Local energies for two electrons on a graph of seven sites and eleven bonds

The bonds ⟨ij⟩ are 1–2, 1–3, 2–4, 2–5, 2–6, 3–4, 3–5, 3–7, 4–6, 5–6, 6–7. An up and a down electron hop with amplitude −t, and have energy U on the same site and V on bonded sites. Enclose the lowest eigenvalue E₀ for
  (a) t = 1; U = 8; V = −4
  (b) t = 1 on 1–3, 3–7 and 3 elsewhere; U = 3; V = −1

Bounds are rounded outwards (lower ones down, upper ones up). Percentages come from the rounded numbers as printed.

(a) Let ψ depend on the particles' sites, in the order named. No off-diagonal element is positive, so by Perron–Frobenius some ground state is nonnegative and has every symmetry. Up to the site permutations (4 5) and (1 7)(2 6), and exchanging the electrons, the amplitudes (with their weights) are ψ₁ on [1,1] (2), ψ₂ on [1,2] (4), ψ₃ on [1,3] (4), ψ₄ on [1,4] (8), ψ₅ on [1,6] (4), ψ₆ on [1,7] (2), ψ₇ on [2,2] (2), ψ₈ on [2,3] (4), ψ₉ on [2,4] (8), ψ₁₀ on [2,6] (2), ψ₁₁ on [3,3] (1), ψ₁₂ on [3,4] (4), ψ₁₃ on [4,4] (2), ψ₁₄ on [4,5] (2). The weight w counts the configurations that share an amplitude. H is symmetric for the squared norm Σ wψ², and ⟨H⟩ = Σ wψ(Hψ)/Σ wψ². On the amplitudes, H acts as
  (Hψ)₁ = 8ψ₁ − 2ψ₂ − 2ψ₃
  (Hψ)₂ = −ψ₁ − 4ψ₂ − 2ψ₄ − ψ₅ − ψ₇ − ψ₈
  (Hψ)₃ = −ψ₁ − 4ψ₃ − 2ψ₄ − ψ₆ − ψ₈ − ψ₁₁
  (Hψ)₄ = −ψ₂ − ψ₃ − ψ₅ − ψ₉ − ψ₁₂
  (Hψ)₅ = −ψ₂ − 2ψ₄ − ψ₆ − ψ₈ − ψ₁₀
  (Hψ)₆ = −2ψ₃ − 2ψ₅
  (Hψ)₇ = −2ψ₂ + 8ψ₇ − 4ψ₉ − 2ψ₁₀
  (Hψ)₈ = −ψ₂ − ψ₃ − ψ₅ − ψ₈ − 2ψ₉ − 2ψ₁₂
  (Hψ)₉ = −ψ₄ − ψ₇ − ψ₈ − 5ψ₉ − ψ₁₀ − ψ₁₃ − ψ₁₄
  (Hψ)₁₀ = −2ψ₅ − 2ψ₇ − 4ψ₉ − 4ψ₁₀
  (Hψ)₁₁ = −4ψ₃ + 8ψ₁₁ − 4ψ₁₂
  (Hψ)₁₂ = −2ψ₄ − 2ψ₈ − ψ₁₁ − 4ψ₁₂ − ψ₁₃ − ψ₁₄
  (Hψ)₁₃ = −4ψ₉ − 2ψ₁₂ + 8ψ₁₃
  (Hψ)₁₄ = −4ψ₉ − 2ψ₁₂
The row sums are 4, −10, −10, −5, −6, −4, 0, −8, −11, −12, 0, −11, 2, −6, so E₀ ≥ −12 (Gershgorin).

For any positive ψ, the lowest level is a weighted average of the entry-by-entry ratios Hψ/ψ, as the overlap of ψ with that nonnegative ground state shows. So the least ratio is a lower bound (Barta), while ⟨H⟩ is an upper bound. ψ = (1, 3, 3, 2, 2, 2, 2, 3, 4, 5, 2, 4, 2, 3) gives Hψ = (−4, −24, −24, −16, −17, −10, −16, −27, −37, −44, −12, −33, −8, −24), with ratios −4, −8, −8, −8, −8.5, −5, −8, −9, −9.25, −8.8, −6, −8.25, −4, −8. The least gives E₀ ≥ −37/4 = −9.25, and ⟨H⟩ = (−8 − 288 − 288 − 256 − 136 − 40 − 64 − 324 − 1184 − 440 − 24 − 528 − 32 − 144)/(2 + 36 + 36 + 32 + 16 + 8 + 8 + 36 + 128 + 50 + 4 + 64 + 8 + 18) = −1878/223 ≤ −8.4215.

ψ = (2, 8, 7, 6, 6, 3, 7, 10, 15, 18, 5, 11, 5, 10) gives Hψ = (−14, −69, −60, −47, −51, −26, −56, −83, −131, −158, −32, −96, −42, −82), with ratios of about −7, −8.625, −8.57, −7.83, −8.5, −8.67, −8, −8.3, −8.73, −8.78, −6.4, −8.73, −8.4, −8.2. The least gives E₀ ≥ −79/9 ≥ −8.7778, and ⟨H⟩ = (−56 − 2208 − 1680 − 2256 − 1224 − 156 − 784 − 3320 − 15720 − 5688 − 160 − 4224 − 420 − 1640)/(8 + 256 + 196 + 288 + 144 + 18 + 98 + 400 + 1800 + 648 + 25 + 484 + 50 + 200) ≤ −8.5668.

Hence −8.7778 ≤ E₀ ≤ −8.5668, a gap of 4.6% of the trial energy's depth below the best unsymmetrized configuration (at −4). Numerically (uncertified) E₀ ≈ −8.5799, so the lower bound has 94% of the slack.

(b) Now
  (Hψ)₁ = 3ψ₁ − 6ψ₂ − 2ψ₃
  (Hψ)₂ = −3ψ₁ − ψ₂ − 6ψ₄ − 3ψ₅ − 3ψ₇ − ψ₈
  (Hψ)₃ = −ψ₁ − ψ₃ − 6ψ₄ − ψ₆ − 3ψ₈ − ψ₁₁
  (Hψ)₄ = −3ψ₂ − 3ψ₃ − 3ψ₅ − 3ψ₉ − ψ₁₂
  (Hψ)₅ = −3ψ₂ − 6ψ₄ − 3ψ₆ − ψ₈ − 3ψ₁₀
  (Hψ)₆ = −2ψ₃ − 6ψ₅
  (Hψ)₇ = −6ψ₂ + 3ψ₇ − 12ψ₉ − 6ψ₁₀
  (Hψ)₈ = −ψ₂ − 3ψ₃ − ψ₅ − 3ψ₈ − 6ψ₉ − 6ψ₁₂
  (Hψ)₉ = −3ψ₄ − 3ψ₇ − 3ψ₈ − 4ψ₉ − 3ψ₁₀ − 3ψ₁₃ − 3ψ₁₄
  (Hψ)₁₀ = −6ψ₅ − 6ψ₇ − 12ψ₉ − ψ₁₀
  (Hψ)₁₁ = −4ψ₃ + 3ψ₁₁ − 12ψ₁₂
  (Hψ)₁₂ = −2ψ₄ − 6ψ₈ − 3ψ₁₁ − ψ₁₂ − 3ψ₁₃ − 3ψ₁₄
  (Hψ)₁₃ = −12ψ₉ − 6ψ₁₂ + 3ψ₁₃
  (Hψ)₁₄ = −12ψ₉ − 6ψ₁₂
The row sums are −5, −17, −13, −13, −16, −8, −21, −20, −22, −25, −13, −18, −15, −18, so E₀ ≥ −25.

ψ = (1, 3, 2, 3, 3, 2, 5, 4, 5, 6, 3, 4, 4, 5) gives Hψ = (−19, −52, −38, −43, −55, −22, −99, −78, −101, −114, −47, −70, −72, −84), with ratios of about −19, −17.33, −19, −14.33, −18.33, −11, −19.8, −19.5, −20.2, −19, −15.67, −17.5, −18, −16.8. The least gives E₀ ≥ −101/5 = −20.2, and ⟨H⟩ = (−38 − 624 − 304 − 1032 − 660 − 88 − 990 − 1248 − 4040 − 1368 − 141 − 1120 − 576 − 840)/(2 + 36 + 16 + 72 + 36 + 8 + 50 + 64 + 200 + 72 + 9 + 64 + 32 + 50) ≤ −18.3811.

ψ = (2, 6, 4, 5, 6, 3, 12, 9, 12, 14, 6, 8, 9, 11) gives Hψ = (−38, −105, −72, −92, −108, −44, −228, −171, −228, −266, −94, −150, −165, −192), with ratios of about −19, −17.5, −18, −18.4, −18, −14.67, −19, −19, −19, −19, −15.67, −18.75, −18.33, −17.45. The least gives E₀ ≥ −19, and ⟨H⟩ = (−152 − 2520 − 1152 − 3680 − 2592 − 264 − 5472 − 6156 − 21888 − 7448 − 564 − 4800 − 2970 − 4224)/(8 + 144 + 64 + 200 + 144 + 18 + 288 + 324 + 1152 + 392 + 36 + 256 + 162 + 242) = −4563/245 ≤ −18.6244.

Hence −19 ≤ E₀ ≤ −18.6244, a gap of 2.1% of the trial energy's depth below the best unsymmetrized configuration (at −1). Numerically E₀ ≈ −18.6527, so the lower bound has 92% of the slack.